The ground-state spin of Cr₁₃ as a ring of 13

All 13 sites are Cr³⁺ (s = 3/2). H = Σ J Sᵢ·Sⱼ over 13 bonds (model values, cm⁻¹):
J = 8 on 1–2, 1–13, 2–3, 3–4, 4–5, 5–6, 6–7, 7–8, 8–9, 9–10, 10–11, 11–12, 12–13
Without diagonalizing, which total spin from 1/2 to 39/2 has the least energy E(S)? M is the total Sᶻ.

Bounds are rounded outwards (lower ones down, upper ones up). Differences and the percentage come from the printed bounds.

Lieb–Mattis fails on the loop 1–2–3–4–5–6–7–8–9–10–11–12–13–1, with its 13 antiferromagnetic bonds. A best collinear state turns 2, 4, 6, 8, 10, 12 down and frustrates 1–13, for an energy −234 + 2×18 = −198 and |M| = 3/2. A matrix-product state certifies E(1/2) ≤ −290.11. Any sector with a lower bound above that is out.

Split H − 16M into solvable pieces and their symmetry images, whose minima add up to a lower bound. S(A) sums the spins on the sites A, and a ⊗ b → c gives the sizes of two spins and of their sum. M′ is a piece's own M:
  8 S₁·S₂ − 8M′ is least at 3/2 ⊗ 3/2 → 0: 8×(−3.75) − 8×0 = −30 [13 images]
The pieces' fields total 2×8 = 16 on every site. The sum is −13×30 = −390, so at M = S, E(S) ≥ −390 + 16S. That reaches −290.11 at S ≈ 6.24, and excludes S ≥ 13/2.

A moment bound minimizes ⟨H⟩ requiring only ⟨O†O⟩ ≥ 0 for spin polynomials O of a given degree (at degree 3, scalars and vectors on connected sites), and that S² acts as S(S+1) in the moments used. Optimality adds two facts about a sector's lowest state: ⟨[H, Sᵢ·Sⱼ×Sₖ]⟩ = 0, and ⟨[O, [H, O]]⟩ ≥ 0 for O = Σ c Sᵢ·Sⱼ. Certified bounds on E(S) (costs are for S = 1/2), with a dash where one wasn't run:
S | multiplets | degree 1 (6 moments, <0.1 s) ≥ | degree 2 (153, 0.2 s) ≥ | + optimality (153, 0.3 s) ≥ | + degree 3 (253, 0.4 s) ≥ | trial ≤
1/2 | 369,512 | −377.76 | −294.06 | −293.52 | −292.20 | −290.11
3/2 | 679,172 | −374.12 | −290.51 | −289.74 | −288.42 | −284.46
5/2 | 884,520 | −368.06 | −284.14 | – | – | –
7/2 | 966,602 | −359.57 | −274.86 | – | – | –
9/2 | 933,712 | −348.65 | −262.64 | – | – | –
11/2 | 815,112 | −335.31 | −247.56 | – | – | –
The spins not listed are already excluded.

Degree 1 removes none; degree 2 removes S = 5/2 to 11/2; optimality removes S = 3/2. E(1/2) is enclosed to 2.09 cm⁻¹ (0.72% of 290.11). So the ground state has S = 1/2, and not the collinear 3/2. The lowest level of another spin lies between −288.42 + 290.11 = 1.69 and −284.46 + 292.2 = 7.74 cm⁻¹ higher.

Uncertified, symmetrized ⟨Sᵢ·Sⱼ⟩ at S = 1/2 in the last relaxation (trial state in brackets), for one bond of each symmetry class: −2.81 (−2.79) on 1–2.